Ising model on the checkerboard lattice, with J₁, J₂, J₂′, J₄, J₅ and J₆

The infinite checkerboard lattice consists of the integer points (x, y) with x + y odd, with metric R² = x² + y². Only symmetries that also keep the grid of points with x and y both even count. Each site has a spin σ = ±1, and H = Σ J σᵢσⱼ, counting each pair once, with couplings labelled by symmetry class.

class | R² | example | pairs per site
1 | 2 | (1,0) to (0,1) | 2
2 | 4 | (−1,0) to (1,0) | 1
2′ | 4 | (0,1) to (2,1) | 1
4 | 10 | (3,0) to (0,1) | 4
5 | 16 | (−3,0) to (1,0) | 1
6 | 18 | (3,0) to (0,3) | 2

Bound the ground-state energy per site, E₀, for (J₁, J₂, J₂′, J₄, J₅, J₆) = (−3, −1, 2, 2, 3, 1), (20, −6, 21, −11, −7, −12), (−4, 1, −2, 1, 1, 1) and (−6, −4, 5, 1, 1, 3).

With spatial averages C = ⟨σᵢσⱼ⟩, the energy per site is E = 2J₁C₁ + J₂C₂ + J₂′C₂′ + 4J₄C₄ + J₅C₅ + 2J₆C₆. An inequality that holds in every state of a small cluster can be averaged over all the cluster's symmetry images. That makes it a linear constraint on these moments in any configuration, periodic or not. Below, a, b, c, … are the values on a cluster's sites, in order, and brackets give the classes of their pairs. Each step adds a constraint that the last optimum violates, and minimizes E again. The steps were picked from a wider search, with the final certificate known.

For (−3, −1, 2, 2, 3, 1), E = −6C₁ − C₂ + 2C₂′ + 8C₄ + 3C₅ + 2C₆. Term by term, E ≥ −22 at the moments (C₁, C₂, C₂′, C₄, C₅, C₆) = (1, 1, −1, −1, −1, −1).
On the triangle a (−3,0), b (1,0), c (0,3) [bc in class 4; ab in 5; ac in 6], ⟨(a+b+c)²⟩ = 3 + 2C₄ + 2C₅ + 2C₆ ≥ 1, as the sum is odd, so L₁ = 1 + C₄ + C₅ + C₆ ≥ 0. It was −2 at the last optimum; now linear programming gives E ≥ −18 at (1, 1, −1, −1, −1, 1).
On the triangle a (1,0), b (−2,1), c (1,2) [ac in 2′; ab, bc in 4], (a+b+c)² ≥ 1 gives L₂ = 1 + C₂′ + 2C₄ ≥ 0. It was −2; now E ≥ −14 at (1, 1, 1, −1, −1, 1).
On (1,0), (3,0), (0,1) [ac in 1; ab in 2; bc in 4], (b+c−a)² ≥ 1 gives L₃ = 1 − C₁ − C₂ + C₄ ≥ 0. It was −2; now E ≥ −12 at (1, −1, 1, −1, −1, 1).
On (−1,0), (1,0), (0,1) [ac, bc in 1; ab in 2], (a+b−c)² ≥ 1 gives L₄ = 1 − 2C₁ + C₂ ≥ 0. It was −2; now E ≥ −28/3 at (2/3, 1/3, −1, 0, −1, 0).
On (−3,0), (1,0), (0,1) [bc in 1; ac in 4; ab in 5], (a+b−c)² ≥ 1 gives L₅ = 1 − C₁ − C₄ + C₅ ≥ 0. It was −2/3; now E ≥ −9 at (1/2, 0, 0, −1/2, −1, 1/2).
The certificate is E + 9 = 2L₁ + 2L₂ + (5/2)L₃ + (3/2)L₄ + (1/2)L₅ + (1/2)(1 + C₅), in which no term is negative. From above, a search of periodic cells suggests σ = −1 only where x − y ≡ 1, 3 mod 8 (8-site cell). Per cell 4 of 16, 4 of 8, 4 of 8, 24 of 32, 8 of 8 and 4 of 16 pairs are antiparallel, which matches the optimum, so E₀ = −9.
Relative to the ordering energy (a uniformly random configuration’s energy minus this one’s), 9, the gap went 144%, 100%, 56%, 33%, 3.7%, 0, and dropping one constraint reopens it to 41% (L₁), 41% (L₂), 56% (L₃), 33% (L₄) or 3.7% (L₅). For general couplings the multipliers are 2J₆ on L₁, J₂′ on L₂, (2J₄ − J₁ − J₂ − J₂′ − J₆)/2 on L₃, (J₂ + 2J₄ − J₁ − J₂′ − J₆)/2 on L₄, (3J₂′ + 3J₆ − J₁ − J₂ − 6J₄)/2 on L₅ and (J₁ + J₂ − 3J₂′ + 6J₄ + 2J₅ − 7J₆)/2 on (1 + C₅). Varying J₄ alone, the proof holds for 11/6 ≤ J₄ ≤ 13/6.

For (20, −6, 21, −11, −7, −12), E = 40C₁ − 6C₂ + 21C₂′ − 44C₄ − 7C₅ − 24C₆. With L₁ to L₅, E ≥ −142 at (−1, 1, −1, 1, 1, 1).
On (−2,−1), (1,0), (1,2) [bc in 2′; ab in 4; ac in 6], (b+c−a)² ≥ 1 gives L₆ = 1 + C₂′ − C₄ − C₆ ≥ 0. It was −2; now E ≥ −100 at (−1, 1, 1, 1, 1, 1).
On the sites of L₅, (b+c−a)² ≥ 1 gives L₇ = 1 + C₁ − C₄ − C₅ ≥ 0. It was −2; now E ≥ −86 at (−1, 1, 1, 1, −1, 1).
On the sites of L₃, (a−b+c)² ≥ 1 gives L₈ = 1 + C₁ − C₂ − C₄ ≥ 0. It was −2; now E ≥ −74 at (−1, −1, 1, 1, −1, 1).
On (1,0), (−2,1), (0,1) [ac in 1; bc in 2′; ab in 4], (a−b+c)² ≥ 1 gives L₉ = 1 + C₁ − C₂′ − C₄ ≥ 0. It was −2; now E ≥ −68 at (−1, −1, −1, 1, −1, −1).
On (1,0), (0,1), (2,1) [ab, ac in 1; bc in 2′], (a+b+c)² ≥ 1 gives L₁₀ = 1 + 2C₁ + C₂′ ≥ 0. It was −2; now E ≥ −276/5 at (−3/5, 1/5, 1/5, 1/5, 1/5, 1).
On the straight row a (−1,2), b (2,−1), c (1,0), d (0,1) [bc, cd, da in 1; ab in 6], one of a = b, b ≠ c, c ≠ d, d ≠ a must fail. Their failure rates obey (1 − C₆)/2 + 3(1 + C₁)/2 ≥ 1, or L₁₁ = 2 + 3C₁ − C₆ ≥ 0. It was −4/5; now E ≥ −54 at (−1/2, 0, 0, 1/2, 0, 1/2).
On a (0,−1), b (2,−1), c (1,0), d (0,1), e (3,2) [ac, bc, cd in 1; ad in 2; ab in 2′; bd, ce in a further class 3, with R² = 8; be, de in 4; ae in 6], ⟨(a+b+c+d−e)²⟩ = 5 + 6C₁ + 2C₂ + 2C₂′ − 4C₄ − 2C₆ ≥ 1, so L₁₂ = 2 + 3C₁ + C₂ + C₂′ − 2C₄ − C₆ ≥ 0. It was −1; now E ≥ −148/3 at (−1/3, 1/3, 1/3, 1/3, 1/3, 1).
The certificate is E + 148/3 = (50/3)L₆ + 7L₇ + (32/3)L₈ + (1/3)L₉ + (8/3)L₁₁ + (14/3)L₁₂. Take σ = −1 only where y ≡ 0 mod 3 (6-site cell). Per cell 8 of 12, 2 of 6, 2 of 6, 8 of 24, 2 of 6 and 0 of 12 pairs are antiparallel, which matches the optimum, so E₀ = −148/3.
Relative to the ordering energy, 148/3, the gap went 188%, 103%, 74%, 50%, 38%, 12%, 9.5%, 0, and dropping one constraint reopens it to 53% (L₆), 9.5% (L₇), 22% (L₈), 2.4% (L₁₁) or 9.5% (L₁₂). Dropping just L₉ costs nothing. For general couplings the multipliers are (−4J₁ − J₂ − J₂′ − 4J₄ − J₅ − 12J₆)/6 on L₆, −J₅ on L₇, (J₁ − 2J₂ + J₂′ − 2J₄ + J₅ + 3J₆)/3 on L₈, (J₂ + J₅ − 2J₁ − 5J₂′ − 8J₄ − 6J₆)/6 on L₉, (2J₁ − J₂ − J₂′ + 8J₄ − J₅ − 6J₆)/6 on L₁₁ and (J₁ + J₂ + J₂′ − 2J₄ + J₅ + 3J₆)/3 on L₁₂. Varying J₂′ alone, the proof holds for 7 ≤ J₂′ ≤ 107/5.

For (−4, 1, −2, 1, 1, 1), E = −8C₁ + C₂ − 2C₂′ + 4C₄ + C₅ + 2C₆. With L₁ to L₁₂, E ≥ −10 at (1/3, −1/3, 1, −1, 1, −1).
On the sites of L₉, (a+b−c)² ≥ 1 gives L₁₃ = 1 − C₁ − C₂′ + C₄ ≥ 0. It was −4/3; now E ≥ −54/7 at (5/7, 3/7, 3/7, 1/7, −1/7, −1).
On the sites of L₆, (a−b+c)² ≥ 1 gives L₁₄ = 1 − C₂′ − C₄ + C₆ ≥ 0. It was −4/7; now E ≥ −38/5 at (3/5, 1/5, 1/5, −1/5, 1/5, −1).
On the straight row a (−1,2), b (0,1), c (1,0), d (2,−1) [ab, bc, cd in 1; da in 6], one of a = b, b = c, c = d, d ≠ a must fail. Their failure rates obey 3(1 − C₁)/2 + (1 + C₆)/2 ≥ 1, or L₁₅ = 2 − 3C₁ + C₆ ≥ 0. It was −4/5; now E ≥ −7 at (1/2, 0, 0, −1/2, 0, −1/2).
On a (0,−3), b (−1,−2), c (1,−2), d (−2,−1), e (0,−1), f (2,−1), g (−3,0), k (−1,0), l (1,0), m (3,0), o (−2,1), p (0,1), r (2,1), s (−1,2), t (1,2), u (0,3), add these lines, whose means follow the arrows:
  −3(be + ce + dk + fl + ko + lr + ps + pt) − 4(ek + el + kp + lp) − 6(ab + ac + bd + cf + dg + fm + go + mr + os + rt + su + tu) → −112C₁
  4(ep + kl) + 2(ae + gk + lm + pu) → 16C₂
  −3(bk + cl + de + ef + ks + lt + op + pr) → −24C₂′
  4(ak + al + eg + em + gp + ku + lu + mp) + 3(bf + bo + cd + cr + ds + ft + ot + rs) → 56C₄
  2(ap + eu + gl + km) → 8C₅
  6(ag + am + gu + mu) → 24C₆
Over 2¹⁶ states the least sum is −80, so L₁₆ = 10 − 14C₁ + 2C₂ − 3C₂′ + 7C₄ + C₅ + 3C₆ ≥ 0. It was −2; now E ≥ −25/4 at (1/2, 1/4, 1/2, 0, −1/2, −1/2).
The certificate is E + 25/4 = (5/16)L₁ + (3/16)L₅ + (7/16)L₁₃ + (1/16)L₁₄ + (1/8)L₁₅ + (1/2)L₁₆. Take σ = −1 only at (−1,−2), (1,−2), (−2,−1), (0,−1), (2,−1), (−1,0), (1,0), (−2,1), (0,1), (2,1), (−1,2), (1,2), (0,3), (−1,4), (1,4), (0,5), with periods (8,0), (0,8) (32-site 4×4 cell). Per cell 16 of 64, 12 of 32, 8 of 32, 64 of 128, 24 of 32 and 48 of 64 pairs are antiparallel, which matches the optimum, so E₀ = −25/4.
Relative to the ordering energy, 25/4, the gap went 60%, 23%, 22%, 12%, 0, and dropping one constraint reopens it to 5.6% (L₁), 2.4% (L₅), 2.6% (L₁₃), 0.57% (L₁₄), 0.27% (L₁₅) or 12% (L₁₆). The simpler choice of σ = −1 only where y ≡ 0, 1, 2 mod 6 (6-site cell) has moments (1/3, 1/3, 1/3, −1/3, 1/3, −1), so the certificate's nonzero term is L₅ = 4/3, and it lies (3/16)·(4/3) = 1/4 above the lower bound.

For (−6, −4, 5, 1, 1, 3), E = −12C₁ − 4C₂ + 5C₂′ + 4C₄ + C₅ + 6C₆. With L₁ to L₁₆, E ≥ −18 at (1/3, 1, −1, 1/3, −1/3, −1).
On the sites of L₁₀, (b+c−a)² ≥ 1 gives L₁₇ = 1 − 2C₁ + C₂′ ≥ 0. It was −2/3; now E ≥ −15 at (0, 1, −1, 0, 0, −1).
On (1,0), (3,0), (0,3) [ab in 2; ac in 4; bc in 6], (b+c−a)² ≥ 1 gives L₁₈ = 1 − C₂ − C₄ + C₆ ≥ 0. It was −1; now E ≥ −14 at (1/3, 1/3, −1/3, −1/3, 1/3, −1).
On the sites of L₆, (a+b+c)² ≥ 1 gives L₁₉ = 1 + C₂′ + C₄ + C₆ ≥ 0. It was −2/3; now E ≥ −88/7 at (3/7, 3/7, −1/7, −1/7, −1/7, −5/7).
On a (−1,0), b (1,0), c (3,0), d (0,3), e (2,3) [ab, bc in 2; de in 2′; ad, bd, be, ce in 4; ac in 5; ae, cd in 6], ⟨(a−b+c+d+e)²⟩ = 5 − 4C₂ + 2C₂′ + 2C₅ + 4C₆ ≥ 1, so L₂₀ = 2 − 2C₂ + C₂′ + C₅ + 2C₆ ≥ 0. It was −4/7; now E ≥ −12 at (5/11, 3/11, −1/11, −3/11, −1/11, −7/11).
On a (1,−2), b (0,−1), c (2,−1), d (−1,0), e (1,0), f (3,0), g (−2,1), k (0,1), l (2,1), m (4,1), o (−1,2), p (1,2), r (3,2), s (0,3), t (2,3), u (1,4), add:
  −2(ek + el + kp + lp) − 4(ab + ac + bd + be + ce + cf + dg + dk + fl + fm + go + ko + lr + mr + os + ps + pt + rt + su + tu) → −88C₁
  −3(bk + cl + de + ef + ks + lt + op + pr) → −24C₂
  4(ae + bc + do + fr + gk + lm + pu + st) → 32C₂′
  4(bf + bo + cd + cr + ds + ft + ot + rs) + 2(ak + al + eg + em + gp + ku + lu + mp) − (bp + cp + dl + es + et + fk + kr + lo) → 40C₄
  4(ag + am + br + co + dt + fs + gu + mu) → 32C₆
Over 2¹⁶ states the least sum is −72, so L₂₁ = 9 − 11C₁ − 3C₂ + 4C₂′ + 5C₄ + 4C₆ ≥ 0. It was −12/11; now E ≥ −348/31 at (13/31, 3/31, −5/31, −3/31, −5/31, −23/31).
On the sites of L₂₁, add:
  −6(ek + el + kp + lp) − 8(ab + ac + bd + cf + dg + fm + go + mr + os + rt + su + tu) − 10(be + ce + dk + fl + ko + lr + ps + pt) → −200C₁
  −2(bk + cl + de + ef + ks + lt + op + pr) → −16C₂
  10(ae + gk + lm + pu) + 8(bc + do + fr + st) + 4(ep + kl) → 80C₂′
  6(bf + bo + cd + cr + ds + ft + ot + rs) + 3(ak + al + eg + em + gp + ku + lu + mp) − 2(bp + cp + dl + es + et + fk + kr + lo) → 56C₄
  8(ag + am + gu + mu) + 6(br + co + dt + fs) → 56C₆
Over 2¹⁶ states the least sum is −136, so L₂₂ = 17 − 25C₁ − 2C₂ + 10C₂′ + 7C₄ + 7C₆ ≥ 0. It was −36/31; now E ≥ −496/45 at (17/45, 11/45, −1/45, −1/9, 11/45, −13/15).
The certificate is E + 496/45 = (47/90)L₁₅ + (1/90)L₁₈ + (2/45)L₁₉ + L₂₀ + (49/90)L₂₁ + (8/45)L₂₂. Take σ = −1 only at (1,−2), (3,−2), (0,−1), (2,−1), (1,0), (3,0), (0,1), (2,5), with periods (4,0), (0,8) (16-site cell). Per cell 8 of 32, 4 of 16, 8 of 16, 32 of 64, 8 of 16 and 24 of 32 pairs are antiparallel, and the moments are (1/2, 1/2, 0, 0, 0, −1/2), so −496/45 ≤ E₀ ≤ −11. The gap, (2/45)·(1/2) = 1/45, comes from L₁₉ = 1/2. The search did not close it.
Relative to the ordering energy, 11, the gap went 64%, 36%, 27%, 14%, 9.1%, 2.1%, 0.20%, and dropping one constraint widens it to 1.5% (L₁₅), 0.26% (L₁₈), 0.28% (L₁₉), 5.8% (L₂₀), 3.0% (L₂₁) or 2.1% (L₂₂). The simpler choice of σ = −1 only where y ≡ 0, 1, 2 mod 6 (6-site cell) has moments (1/3, 1/3, 1/3, −1/3, 1/3, −1), so the certificate's nonzero term is L₂₂ = 2, and it lies (8/45)·2 = 16/45 above the lower bound.

The searches whose results were kept took 3 s.